Randomly cut springs in a harmonic simple cubic lattice: the zero-point energy

Atoms of mass 1 on the infinite simple cubic lattice have one displacement x each. A site has 6 neighbours. A bond costs ½K(x_i − x_j)², with K = 1. Independently, with probability 1/3, each bond is removed.
Bound the quantum ground-state energy per atom, e, with ħ = 1.

Bounds and ranges, including those in percent, are rounded outwards (lower ends down, upper ends up). Gaps and other percentages come from the printed bounds.

Let ξ = 1 or 0 be the factor on a bond's stiffness, so that ξ_k = ⟨ξᵏ⟩ = 2/3 for every k ≥ 1. With D the force-constant matrix in mass-weighted coordinates, e = ½ tr √D per atom. This is 1.19376 to 1.19381 if every ξ = 1, and 0 if every ξ = 0. It is jointly concave in the ξ's and, as a trace norm, jointly convex in their square roots. By Jensen's inequality, the uniform crystal with ξ = 2/3 gives e ≤ 0.975, and that with ξ = 4/9 = ⟨√ξ⟩² gives e ≥ 0.795. The latter is also the energy of two pure domains, up to rounding.

At most μ₀ = 1 mode per atom can have ω > 0. The moments μ_k = tr Dᵏ per atom are sums over closed walks on the springs. Staying on one has the weight K(1/m_i + 1/m_j), and stepping to another at the same atom ±K/m. Using one bond j times brings a factor ξ_j:
μ₁ = 6ξ₁ = 4
μ₂ = 12ξ₂ + 30ξ₁² = 64/3
μ₃ = 24ξ₃ + 180ξ₁ξ₂ + 120ξ₁³ = 1184/9
μ₄ = 48ξ₄ + 480ξ₁ξ₃ + 270ξ₂² + 1500ξ₁²ξ₂ + 384ξ₁⁴ = 23912/27
μ₅ = 96ξ₅ + 1200ξ₁ξ₄ + 1500ξ₂ξ₃ + 5100ξ₁²ξ₃ + 5700ξ₁ξ₂² + 8640ξ₁³ξ₂ + 1200ξ₁⁵ = 512624/81

Now 2e sums ω over the modes, and μ_k sums ω²ᵏ. By Hölder's inequality, e ≤ ½√(μ₀μ₁) ≤ 1.0000 and e ≥ ½√(μ₁³/μ₂) ≥ 0.8660. Polynomials that are nonnegative for ω ≥ 0 and have no odd power beyond ω, summed over the modes, do better:
(ω − 1.5)²(ω − 2.5)²(ω² + 8ω + 19.75) = ω⁶ − 20.75ω⁴ + 238.1875ω² − 480ω + 277.734375 ≥ 0, so 960e ≤ 277.734375μ₀ + 238.1875μ₁ − 20.75μ₂ + μ₃, or e ≤ 0.9577.
ω(ω − 2)²(ω − 2.5)²(404ω³ + 3636ω² + 11821ω + 14580) = 404ω⁸ − 8682ω⁶ + 72845.25ω⁴ − 360575ω² + 364500ω ≥ 0, so 729000e ≥ 360575μ₁ − 72845.25μ₂ + 8682μ₃ − 404μ₄, or e ≥ 0.9226.

Such polynomials with n double roots need the moments up to μ_2n, and the best roots are Gauss nodes. The moments are exact, from an expansion in the fluctuations of ξ with the listed number of terms.
n | μ_2n/μ_(2n−1) | terms | e ≥ | e ≤ | gap/upper bound | seconds from n − 1 to n
2 | 6.73 | 262 | 0.9269 | 0.9574 | 3.2% | 0.002
3 | 7.47 | 3290 | 0.9412 | 0.9519 | 1.1% | 0.008
4 | 7.93 | 39965 | 0.9459 | 0.9506 | 0.49% | 0.09
5 | 8.25 | 477243 | 0.94779 | 0.95009 | 0.24% | 2
In all, 0.94779 ≤ e ≤ 0.95009.

The random mixture lies 19.0% to 19.4% above two pure domains. At other probabilities, with n = 4:
probability | μ₁ | μ₂ | e ≥ | e ≤ | excess over domains
0.1 | 5.4 | 35.1 | 1.12448 | 1.12680 | 4.6% to 4.9%
0.25 | 4.5 | 25.875 | 1.0137 | 1.0171 | 13.2% to 13.7%
0.5 | 3 | 13.5 | 0.7901 | 0.8006 | 32.3% to 34.2%
0.75 | 1.5 | 4.875 | 0.4689 | 0.4803 | 57.1% to 61.0%
0.9 | 0.6 | 1.5 | 0.20387 | 0.20459 | 70.7% to 71.4%